Onsager's bound for 99 ions in a round harmonic trap

99 classical point ions move in three dimensions: 4 of kind A (charge q = 2, stiffness s = 1), 20 of kind B (charge q = 1, stiffness s = 3), 50 of kind C (charge q = 1, stiffness s = 6) and 25 of kind D (charge q = 2, stiffness s = 8). A pair at distance r has the energy qq′/r, and the trap gives each particle qsρ²/2, where ρ is its distance from the centre. Enclose the lowest energy E₀.

Bounds are rounded outwards (lower ones down, upper ones up). Percentage gaps come from the printed bounds.

Onsager's idea is to smear each charge over a ball of radius a. By Newton's theorem that can only lower the repulsions, and it adds the self-energy 3q²/(5a). The result is a charged fluid, whose energy is convex in its density, so it can't lie below the fluid's equilibrium.

The fluid. A layer that encloses the charge y balances at ρ³ = y/s, and adds (3/2)(sy²)^(1/3) per unit charge, whose integral is 0.9(sy⁵)^(1/3). Stiffer kinds lie inside, with empty gaps between them.
kind | y | ρ | energy
D | 0 to 50 | 0 to 1.842 | 1221.5
C | 50 to 100 | 2.027 to 2.554 | 2413.6
B | 100 to 120 | 3.218 to 3.42 | 993.0
A | 120 to 128 | 4.932 to 5.04 | 298.4
The total is 4926.5.

Smearing also raises a particle's trap energy by (3/10)qsa². The two costs are least at a³ = q/s, when the ball has the fluid's density, and then total 0.9q²/a. The table uses the unrounded a.
kind | a | cost each | cost in all
A | 1.2599 | 2.85732 | 11.4
B | 0.6934 | 1.29802 | 26.0
C | 0.5503 | 1.63541 | 81.8
D | 0.63 | 5.71464 | 142.9
Subtracting 262.1 gives E₀ ≥ 4664.4.

The best of 300 numerical descents gives 4664.4 ≤ E₀ ≤ 4691.5. Its particles lie at these ρ:
kind | fluid | crystal | 2a | median distance to the nearest particle of any kind
A | 4.93–5.04 | 4 at 4.90–4.91 | 2.52 | 2.71
B | 3.22–3.42 | 20 at 3.28–3.30 | 1.39 | 1.41
C | 2.03–2.55 | 50 at 2.24–2.30 | 1.10 | 1.05
D | 0.00–1.84 | 3 at 0.56, 22 at 1.28–1.53 | 1.26 | 1.02

Overlapping balls account for 1.4% of the gap (uncertified, from unrounded values): 49 CC pairs within 1.10, the closest at 1.01 (under 0.1%); 84 CD pairs within 1.18, the closest at 1.02 (0.1%) and 82 DD pairs within 1.26, the closest at 0.97 (1.3%). The rest is the smeared crystal's energy above the fluid's. Relative to the correlation energy, 235.0, by which the crystal undercuts the 4926.5 of the fluid, the gap is 12%. Other shapes, each at its best size, do no better:
smearing | lower bound | gap
hollow spheres | 4651.3 | 17%
Gaussian clouds | 4655.5 | 15%
balls of one radius, 0.623 | 4657.9 | 14%

By the virial theorem the trap holds a third of E₀, so in any ground state its energy is between 1554.8 and 1563.9.